Free energy of the three-state Potts antiferromagnet on a two-dimensional net with coordination 4 and 6

The infinite net has sites A, B and C in each cell (x,y). The bonds are A–B(0,−1), A–B(0,1), A–C(−1,−1), A–C(−1,1), B–B(0,1), B–C(0,−1), B–C(0,1), C–C(0,1) and their translates, where a bare letter means cell 0. Each site has one of the colours a, b, c, and δᵢⱼ is 1 for equal colours and 0 otherwise. The Boltzmann weight has a factor (1/2)^δᵢⱼ for each bond. Z sums these weights on a box of N sites with free boundaries. Bound p = lim (ln Z)/N, which is −βf per site.

Bounds are rounded outwards (lower ones down, upper ones up). Gaps and percentages come from the printed numbers.

Label sublattices by y mod 2, and give the states a, b, c independent probabilities (1/5, 1/5, 3/5) on A₀; (5/11, 5/11, 1/11) on A₁; (1/7, 1/7, 5/7) on B₀ and C₀; (8/17, 8/17, 1/17) on B₁ and C₁. By Gibbs–Bogoliubov, p is at least any state's entropy plus its mean log weight, here 0.87164 + 0.51418 ln(1/2), so p ≥ 0.5152.

Order the sites by y, then x, then letter, and write the weight as a product of one factor W per site, which depends on that site and on a few earlier ones, its shield. Summing over the last site turns its W into a number R(shield), and so on backwards, so each site multiplies Z by between min R and max R. Moving a positive factor from some sites in one W to their translates in another leaves p unchanged, and can make R more even. Each site is numbered 0, and its shield 1, 2, … is the first k of its list, but always includes those before the semicolon, with which it interacts.
A: B(0,−1), C(−1,−1); C(−1,0), B(−1,0), C(0,−1), A(1,−1), A(0,−1), A(−1,0)
B: C(0,−1), B(0,−1), A(0,−1); A, C(−1,0), A(1,−1), B(1,−1), B(−1,0)
C: A(1,−1), C(0,−1), B(0,−1); B, A, B(1,−1), C(1,−1), C(−1,0)
Shield states are listed up to permuting the colours.

With nothing moved, only the sites that interact with site 0 matter.
A: W = (1/2)^(δ₀₁ + δ₀₂), so R(aa) = 1/4 + 2 = 9/4, R(ab) = 2×1/2 + 1 = 2.
B: W = (1/2)^(δ₀₁ + δ₀₂ + δ₀₃), so R(aaa) = 1/8 + 2 = 17/8, R(aab) = R(aba) = R(abb) = 1/4 + 1/2 + 1 = 7/4, R(abc) = 3×1/2 = 3/2.
C: W = (1/2)^(δ₀₁ + δ₀₂ + δ₀₃), so R(aaa) = 1/8 + 2 = 17/8, R(aab) = R(aba) = R(abb) = 1/4 + 1/2 + 1 = 7/4, R(abc) = 3×1/2 = 3/2.
Hence 2 × 3/2 × 3/2 ≤ e^(3p) ≤ 9/4 × 17/8 × 17/8, and 0.501 ≤ p ≤ 0.773.

At k = 3, move factors from 1,2 of C to 0,3 of A.
A: W = (1/2)^(δ₀₁ + δ₀₂) · (6/5)^δ₀₃, so R(aaa) = 3/10 + 2 = 23/10, R(aab) = 1/4 + 6/5 + 1 = 49/20, R(aba) = R(abb) = 3/5 + 1/2 + 1 = 21/10, R(abc) = 2×1/2 + 6/5 = 11/5.
B: W = (1/2)^(δ₀₁ + δ₀₂ + δ₀₃), so R(aaa) = 1/8 + 2 = 17/8, R(aab) = R(aba) = R(abb) = 1/4 + 1/2 + 1 = 7/4, R(abc) = 3×1/2 = 3/2.
C: W = (1/2)^(δ₀₁ + δ₀₂ + δ₀₃) · (5/6)^δ₁₂, so R(aaa) = 5/48 + 2×5/6 = 85/48, R(aab) = 5/24 + 5/12 + 5/6 = 35/24, R(aba) = R(abb) = 1/4 + 1/2 + 1 = 7/4, R(abc) = 3×1/2 = 3/2.
Hence 21/10 × 3/2 × 35/24 ≤ e^(3p) ≤ 49/20 × 17/8 × 85/48, and 0.508 ≤ p ≤ 0.741.

At k = 4, move factors from 2,3 of B to 0,4 of B; 1,2 of B to 0,4 of C; 1,2 of C to 0,3 of A; 1,3 of C to 0,4 of A and 2,3 of C to 0,4 of C.
A: W = (1/2)^(δ₀₁ + δ₀₂) · (10/9)^(δ₀₃ + δ₀₄), so R(aaaa) = 187/81, R(aaab) = R(aaba) = 43/18, R(aabb) = 1/4 + 100/81 + 1 = 805/324, R(aabc) = 89/36, R(abaa) = R(abbb) = 343/162, R(abab) = R(abba) = 2×5/9 + 1 = 19/9, R(abcc) = 181/81, and otherwise R = 13/6.
B: W = (1/2)^(δ₀₁ + δ₀₂ + δ₀₃) · (8/7)^(δ₀₄ − δ₂₃) · (16/17)^δ₁₂, so R(aaaa) = 30/17, R(aaab) = 127/68, R(aaba) = 200/119, R(aabb) = 12/7, R(aabc) = 212/119, R(abaa) = 25/14, R(abab) = 51/28, R(abac) = 1/4 + 1/2 + 8/7 = 53/28, R(abba) = 51/32, R(abbb) = 7/16 + 1/4 + 7/8 = 25/16, R(abbc) = 53/32, R(abca) = R(abcb) = R(abcc) = 11/7.
C: W = (1/2)^(δ₀₁ + δ₀₂ + δ₀₃) · (17/16)^δ₀₄ · (9/10)^(−δ₀₄ + δ₁₂ + δ₁₃ + δ₂₃), so R(aaaa) = 0.108 + 2×0.729 = 1.566, R(aaab) = 0.091 + 0.861 + 0.729 = 1.681, R(aaba) = R(abaa) = R(abbb) = 0.266 + 0.450 + 0.900 = 1.616, R(aabb) = R(abab) = R(abba) = 0.225 + 0.531 + 0.900 = 1.656, R(aabc) = R(abac) = R(abbc) = 0.225 + 0.450 + 1.063 = 1.738, R(abca) = R(abcb) = R(abcc) = 0.590 + 2×0.500 = 1.590.
Hence, rounding outwards, 19/9 × 25/16 × 1.565 ≤ e^(3p) ≤ 805/324 × 53/28 × 1.738, and 0.547 ≤ p ≤ 0.701.

At k = 5, move factors from 1,2 of A to 0,5 of B; 2,3 of B to 0,4 of B; 1,2 of B to 0,4 of C; 1,3 of B to 0,5 of C; 1,2 of C to 0,3 of A; 1,3 of C to 0,4 of A and 2,3 of C to 0,4 of C.
A: W = (1/2)^(δ₀₁ + δ₀₂) · (10/11)^δ₁₂ · (12/11)^(δ₀₃ + δ₀₄). The 41 sums run from R(aaaaa) = 0.2705 + 2×0.9091 ≈ 2.089 to R(aabba) = 0.227 + 1.082 + 0.909 = 2.218.
B: W = (1/2)^(δ₀₁ + δ₀₂ + δ₀₃) · (11/10)^(δ₀₄ + δ₀₅ − δ₁₂ − δ₁₃ − δ₂₃). The 41 sums run from R(abcab) = 2×0.550 + 0.500 = 1.600 to R(aabcc) = 0.227 + 0.455 + 1.100 = 1.782.
C: W = (1/2)^(δ₀₁ + δ₀₂ + δ₀₃) · (11/10)^(δ₀₄ + δ₀₅) · (11/12)^(−δ₀₄ + δ₁₂ + δ₁₃ + δ₂₃). The 41 sums run from R(abcab) = 0.600 + 0.550 + 0.500 = 1.650 to R(aabcc) = 0.2292 + 0.4583 + 1.2100 ≈ 1.898.
Hence, rounding outwards, 2.088 × 1.600 × 1.650 ≤ e^(3p) ≤ 2.219 × 1.782 × 1.898, and 0.568 ≤ p ≤ 0.672.

Next, arbitrary moved factors are optimized for each side separately, the lower one by a local search. The upper bound is then the Markov entropy decomposition, which replaces the entropy per site by that of a site given its shield. Gaps are relative to Δ = p − 0.4825, the gain over uniformly random states, which is 0.143 at the midpoint of the best bounds.
k | shield states | p ≥ | p ≤ | gap/Δ | time
2 | 12 | 0.501 | 0.773 | 190% | 0.07 s
3 | 15 | 0.514 | 0.737 | 156% | 0.09 s
4 | 42 | 0.572 | 0.685 | 79% | 0.1 s
5 | 123 | 0.595 | 0.649 | 38% | 0.1 s
6 | 366 | 0.605 | 0.640 | 24% | 0.3 s
7 | 1,095 | 0.617 | 0.636 | 13% | 0.7 s
8 | 3,282 | 0.619 | 0.631 | 8.4% | 6 s

Adding C(0,−1) for A, C(−1,0) for B and A for C at k = 5 divides the gap by 2.1, while adding C(−1,0) for A at k = 3 removes 18% of it. The table's lower bounds first beat the product state's at k = 4. The Bethe approximation, 0.6124, lies 4.6% of Δ below the best lower bound. At k = 6, the upper bound is 0.773 with nothing moved, no better with one-site factors, 0.651 with pairs, 0.641 with triples and 0.640 with four-site factors, as with all factors.

The local distribution that attains the k = 8 upper bound has, uncertified, ⟨δᵢⱼ⟩ = 0.164, against 0.193 in the product state. With the weight (1/2)^(δᵢⱼ) changed to w^(δᵢⱼ), w = 5/12 gives p ≤ 0.564 and w = 3/5 gives p ≤ 0.723. As p is convex in ln w, with slope (8/3)⟨δᵢⱼ⟩, chords to p ≥ 0.619 prove 0.11 ≤ ⟨δᵢⱼ⟩ ≤ 0.22, averaged over bonds. For the entropy s = p − (8/3)⟨δᵢⱼ⟩ ln(1/2) that means 0.82 ≤ s ≤ 1.04, out of ln 3 = 1.099.